How strongly is ²⁰²Hg–⁴⁰Ar bound?

Let ρ = r/(4 Å) > 0 be the scaled separation in ²⁰²Hg–⁴⁰Ar, and u = 1/ρ. At rotational quantum number J, in cm⁻¹,

H = −B d²/dρ² + BJ(J + 1)u² + V, B = 0.03158, V = −22u⁶ − 783u⁸ + 916u¹⁰ − 237u¹² + 21u¹⁴.

B belongs to the reduced mass 33.36 daltons. V was fitted to counterpoise-corrected CCSD(T) energies in a diffuse triple-zeta basis from 3.6 to 8.8 Å (rms error 1% of the depth), so its coefficients are not the true long-range constants. The rounded numbers define H, whose continuum starts at 0.

Bound the lowest energy E at J = 0, and find the highest J at which H has a negative eigenvalue. All claims are about this model, not about experiment.

Bounds, including the tabulated min U and any figure marked "at least" or "at most", are rounded outwards (lower ones down, upper ones up). The percentages below come from the printed numbers.

V is lowest at u = 0.9764 (r = 4.097 Å), so E ≥ −107.41. The harmonic quantum there is 21.08. For any W(u), H = B(−d/dρ + W)(d/dρ + W) + U at J = 0, with U = V − 0.03158(W² + u² dW/du), so E ≥ min U. The wall 21u¹⁴ keeps U bounded below only if W has degree at most 7, with a top coefficient of at most 25.8 in size. With a constant and one power, the bounds and their slack (the distance to the best upper bound below, −97.14495) are:

W | min U | slack/zero-point energy (10.3)
57 − 60u | −105.7 | 83%
57 − 60u² | −103.9 | 66%
56.8 − 63u³ | −102.1 | 48%
56 − 64u⁴ | −100.4 | 32%
49 − 56.8u⁵ | −99.8 | 26%
21 − 24.7u⁶ | −103.5 | 62%
9 − 10u⁷ | −105.7 | 83%

The best of these has U ≈ −75.824 + 175.787u⁵ − 13.031u⁶ − 783.000u⁸ + 814.115u¹⁰ − 237.000u¹² + 21.000u¹⁴, with minima −75.82 at u = 0, −99.78 at u = 0.97 and −92.52 at u = 2.21. Each row below adds the power for which the search found the highest bound (the time is for its last solution alone):

added | W | min U | slack | time
u⁷ | 55.9 − 68u⁵ + 2.4u⁷ | −98.8 | 16% | 300 ms
u⁴ | 52.557 + 113.80621u⁴ − 201.42843u⁵ + 23.19934u⁷ | −97.14534 | 0.0038% | 400 ms

From above, ρ^345 exp(−332.6ρ) has ⟨uⁿ⟩ = 665.2ⁿ(690 − n)!/690!. Its kinetic energy is 5.0703 and ⟨V⟩ = −18.0513 − 608.5198 + 678.2369 − 168.1745 + 14.3654, so E ≤ −97.072. With the same exponential, Ritz's method gives −97.1440 with ρ^344 to ρ^347 and −97.14495 with ρ^342 to ρ^351. The dissociation energy of ²⁰²Hg–⁴⁰Ar thus lies in [97.14495, 97.14534] cm⁻¹, at least 90.4% of the well's depth. The harmonic level, min V plus half the quantum or −96.87, is too high by at least 0.27.

Rotation unbinds the pair once 0.03158J(J + 1) + U/u² ≥ 0 everywhere. With W = 0, V/u² ≥ −116.637, which rules out J ≥ 61. With W = 58.7u − 73u⁴,

U/u² ≈ −110.6686 + 279.8683u³ − 22.0000u⁴ − 951.2898u⁶ + 916.0000u⁸ − 237.0000u¹⁰ + 21.0000u¹² ≥ −110.9498,

and 0.03158·59·60 = 111.7932 rules out J ≥ 59. At J = 58, 60 powers of ρ give an energy of at most −0.0990. So the last bound rotational level of ²⁰²Hg–⁴⁰Ar has J = 58.

Gaps and ratios use the printed bounds unless stated. Intermediate decimals and uncertified values are each rounded from full precision, but the harmonic level uses the printed min V and quantum. The final lower bound is that of the W with 4 adjustable terms.